The saturation field of the Kondo lattice model on the square lattice

Spin-½ electrons move on an infinite two-dimensional lattice. Each site i also has a localized spin ½, labelled i′. The bond vectors, in the lattice basis, are (1,0), (0,1). Each site has four bonds.

  H = −Σ_bonds t T_ij + Σ_sites J_K S_i·S_i′,

with T_ij = Σ_σ (c†_iσ c_jσ + h.c.) and S_i the spin at i. Here t = 1 and J_K = 2. There is n = 1 electron per site. A field adds −ω times the total Sᶻ. What is the least ω = ω_c at which the state with all spins up is a ground state?

Bounds are rounded outwards (lower ones down, upper ones up), and Lanczos's values of Δ up. Percentages come from the printed bounds.

A lower bound on ω_c. The polarized state cannot hop, and is an eigenstate of H with energy 0.5 per site. If one flipped spin changes H by Δ, a dilute gas of them wins for ω < −Δ. Apply S⁻_i, summed over the cells R with phase exp(ik·R) at k = (π, π). Lanczos's recursion from this state has the diagonal elements −1, −1, −1, −1, −1 and squared couplings 17, 320/17, 1392/85, 6953/435. Two vectors give Δ = −1 − √(0 + 17) ≤ −5.1231, and further ones −6.9852, −7.7948 and −8.1926.
A larger basis has every configuration, up to translation, that H reaches in a few steps from a flip within one site. With 146 of them, the lowest Δ is about −2.000 at k = (0, 0), −3.835 at (0, π/2), −4.971 at (0, π), −4.886 at (π/3, π/3), −7.723 at (2π/3, 2π/3), −7.628 at (π, π/2) and −8.762 at (π, π). At k = (π, π) the proved bounds are:
steps | configurations | ω_c is at least
1 | 6 | 5.1231
2 | 14 | 7.0374
3 | 26 | 7.8470
4 | 42 | 8.2473
6 | 86 | 8.6093
9 | 182 | 8.8068
12 | 314 | 8.8853
The flip can also fall apart. A hole at k = (π, π) changes H by at most −4.5000, and a distant down electron at k = (0, 0) by at most −4.5000, so ω_c ≥ 9, which is better.

An upper bound. Spread the terms of one cell of H − ωSᶻ over equivalent places in a cluster operator h. The whole is then a positive sum of symmetric copies of h, so if all spins up is lowest in each, it is an exact ground state. The table has the least ω for which this was proved, with each type of term's total shared equally and with the shares optimized. Sites are named by position, so 10 is the site at (1,0).
row | sites | bonds | equal weights | optimized | excess over 9 | seconds
(a) | 00 01 | 1 | 9.063 | 9.063 | 0.70% | <0.1
(b) | 00 01 10 | 2 | 9.530 | 9.042 | 0.47% | <0.1
(c) | 00 01 10 11 | 4 | 9.032 | 9.032 | 0.36% | 0.4
(d) | 00 01 02 11 | 3 | 10.274 | 9.032 | 0.36% | 0.5

Row (a), with sites numbered from 1 as listed, has bonds 12. At ω = 9.07, take
  h = −2 T_12 + 2(S_1·S_1′ + S_2·S_2′)/2 − 9.07(Sᶻ_1 + Sᶻ_2)/2 − 9.07(Sᶻ_1′ + Sᶻ_2′)/2.
All spins up has −8.57. With Sᶻ lower by ½, 1, 3/2, … the lowest levels exceed that by about 0.02, 0.004, 3.76, 4.45, 8.30, 9.07, 13.62, 18.14. So ω_c ≤ 9.07. The table's 9.063 has a separate certificate, not shown, with less rounded coefficients.

Row (c) has bonds 12 13 24 34. At ω = 9.04, take
  h = −2(T_12 + T_13 + T_24 + T_34)/4 + 2(S_1·S_1′ + S_2·S_2′ + S_3·S_3′ + S_4·S_4′)/4 − 9.04(Sᶻ_1 + Sᶻ_2 + Sᶻ_3 + Sᶻ_4)/4 − 9.04(Sᶻ_1′ + Sᶻ_2′ + Sᶻ_3′ + Sᶻ_4′)/4.
All spins up has −8.54. The levels exceed that by about 0.005, 0.002, 0.99, 1.84, 2.84, 3.69, 4.98, 5.89, 7.24, 8.21, 9.62, 10.88, 12.29, 13.56, 15.83, 18.08. So ω_c ≤ 9.04. The table's 9.032 has a separate certificate.

Result: 9 ≤ ω_c ≤ 9.032. So no larger complex can lie more than 0.032 per flip below the best of the trial states. The upper bound comes from the separate certificate for row (c).